Weighted Anderson clusters for the spin-3/2 Heisenberg bond-alternating chain with biquadratic exchange

Each cell n ∈ ℤ has spins aₙ and bₙ of length 3/2 (ħ = 1), and

H = Σₙ [aₙ·bₙ + 0.25 bₙ·aₙ₊₁ + 0.2 (aₙ·bₙ)² + 0.05 (bₙ·aₙ₊₁)²].

Bound the ground-state energy per cell, e, by sharing each coupling among its copies in a finite cluster, equally and then optimally.

Gaps come from the printed, rounded bounds.

If the translates of K add up to H, then e is at least K's lowest level. All bounds are verified and rounded outwards. On the consecutive sites a₁, b₁, a₂, equal shares give

K = a₁·b₁ + (1/4) b₁·a₂ + (1/5) (a₁·b₁)² + (1/20) (b₁·a₂)².

For total spin ½, with a₁ + b₁ of length 1 or 2, the matrix is [[−459/320, 3√3/80], [3√3/80, −291/320]]. The sectors of K begin at −1.4423 for total spin ½ (2 multiplets), −1.372 for 3/2 (4), −1.190 for 5/2 (3), −0.117 for 7/2 (2) and 261/64 ≈ 4.078 for 9/2 (1). So e ≥ −1.443.

On the consecutive sites a₁, b₁, a₂, b₂, a₃ (written a₁…a₃), equal shares give

K = (1/2) (a₁·b₁ + a₂·b₂) + (1/8) (b₁·a₂ + b₂·a₃) + (1/10) [(a₁·b₁)² + (a₂·b₂)²] + (1/40) [(b₁·a₂)² + (b₂·a₃)²].

The lowest sectors of K begin at −1.397 for total spin ½ (20 multiplets), −1.386 for 3/2 (34), −1.296 for 5/2 (36) and −1.174 for 7/2 (30). So e ≥ −1.397.

The lowest multiplet has ⟨a₁·b₁⟩ = −2.84 and ⟨a₂·b₂⟩ = −2.93; ⟨b₁·a₂⟩ = −1.70 and ⟨b₂·a₃⟩ = −2.52; ⟨(a₁·b₁)²⟩ = 8.17 and ⟨(a₂·b₂)²⟩ = 8.98; ⟨(b₁·a₂)²⟩ = 4.34 and ⟨(b₂·a₃)²⟩ = 7.66. To first order, moving part of a positive coupling to a copy with a higher mean raises the level, though the joint optimum need not follow this for every copy. Optimizing and rounding gives

K = 0.419 a₁·b₁ + 0.581 a₂·b₂ + 0.145 b₁·a₂ + 0.105 b₂·a₃ + 0.08 (a₁·b₁)² + 0.12 (a₂·b₂)² + 0.026 (b₁·a₂)² + 0.024 (b₂·a₃)².

The lowest sectors of K begin at −1.3851 for total spin ½, −1.3854 for 3/2, −1.300 for 5/2 and −1.174 for 7/2. So e ≥ −1.3854. This cluster's −1.3852 in the table below uses the shares before rounding.

Matrix-product states of bond dimension χ give e ≤ −1.302 (χ = 2), −1.364 (χ = 4), −1.3775 (χ = 8), −1.3780 (χ = 16) and −1.3781 (χ = 32 to 48). For 6 of the 10 clusters tried, picked by their results, the table has the lower bound with equal shares, that level's total spin, and the bound with optimized shares. A gap is the distance to −1.3781 as a fraction of that bound's depth below the infinite-temperature energy of 75/64.

cluster | spins | states | equal shares | total spin | gap | optimized | gap | time
a₁b₁a₂ | 3 | 64 | −1.443 | ½ | 2.5% | −1.443 | 2.5% | 0.01 s
a₁…b₂ | 4 | 256 | −1.392 | 1 | 0.55% | −1.392 | 0.55% | 0.02 s
a₁…a₃ | 5 | 1024 | −1.397 | ½ | 0.74% | −1.3852 | 0.28% | 0.1 s
a₁…b₃ | 6 | 4096 | −1.3878 | 0 | 0.38% | −1.3802 | 0.082% | 0.3 s
b₁…a₄ | 6 | 4096 | −1.3859 | 2 | 0.31% | −1.3833 | 0.20% | 0.8 s
a₁…a₄ | 7 | 16384 | −1.3865 | ½ | 0.33% | −1.3799 | 0.071% | 1 s

So −1.3799 ≤ e ≤ −1.3781. The lower bound comes from the row a₁…a₄, by a separate certificate that is not printed. The cluster b₁…a₄, which cuts a₁·b₁, (a₁·b₁)² on the left and a₄·b₄, (a₄·b₄)² on the right, leaves an optimized gap of 0.0052, which is 2.5 times the 0.0021 of a₁…b₃, which cuts b₀·a₁, (b₀·a₁)² on the left and b₃·a₄, (b₃·a₄)² on the right. On a₁…b₃ optimizing gains 0.0076. With the rest kept equal, reweighting aₙ·bₙ alone recovers 12% of the unrounded gain; bₙ·aₙ₊₁ alone, under 0.1%; (aₙ·bₙ)² alone, 44%; (bₙ·aₙ₊₁)² alone, under 0.1% (separate gains need not add up).

On a₁…a₄, the rounded shares below, listed from left to right, prove e ≥ −1.3800. This cluster's −1.3799 in the table above uses the shares before rounding. At the optimum, some state of the lowest level gives all copies of a term one mean. The means are uncertified.

term | copies' means at equal shares | new shares | common mean at the optimum | trial state
aₙ·bₙ | −2.88, −2.97, −2.99 | 0.116, 0.71, 0.174 | −2.984 | −3.002
bₙ·aₙ₊₁ | −1.88, −2.25, −2.46 | 0.112, 0.12, 0.018 | −2.094 | −2.128
(aₙ·bₙ)² | 8.44, 9.11, 9.27 | 0.027, 0.133, 0.04 | 9.148 | 9.253
(bₙ·aₙ₊₁)² | 5.19, 6.63, 7.40 | 0.022, 0.024, 0.004 | 5.960 | 6.106

Periodic rings have the uncertified energies per cell −1.3720 for 2 cells (above [−1.3799, −1.3781]), −1.3788 for 3 (inside) and −1.3784 for 4 (inside).

With coupling J on (bₙ·aₙ₊₁)², the cluster a₁…a₃ has these rounded best shares. The upper bounds use χ ≤ 16.

J | equal-share bound | shares of aₙ·bₙ | bₙ·aₙ₊₁ | (aₙ·bₙ)² | (bₙ·aₙ₊₁)² | e ≥ | e ≤
0.025 | −1.585 | 0.41, 0.59 | 0.225, 0.025 | 0.085, 0.115 | 0.03, −0.005 | −1.577 | −1.557
0.075 | −1.285 | 0.303, 0.697 | 0.154, 0.096 | 0.056, 0.144 | 0.048, 0.027 | −1.274 | −1.250
0.1 | −1.221 | 0.24, 0.76 | 0.14, 0.11 | 0.04, 0.16 | 0.06, 0.04 | −1.205 | −1.161
0.15 | −1.120 | 0.2, 0.8 | 0.14, 0.11 | 0.04, 0.16 | 0.08, 0.07 | −1.094 | −1.029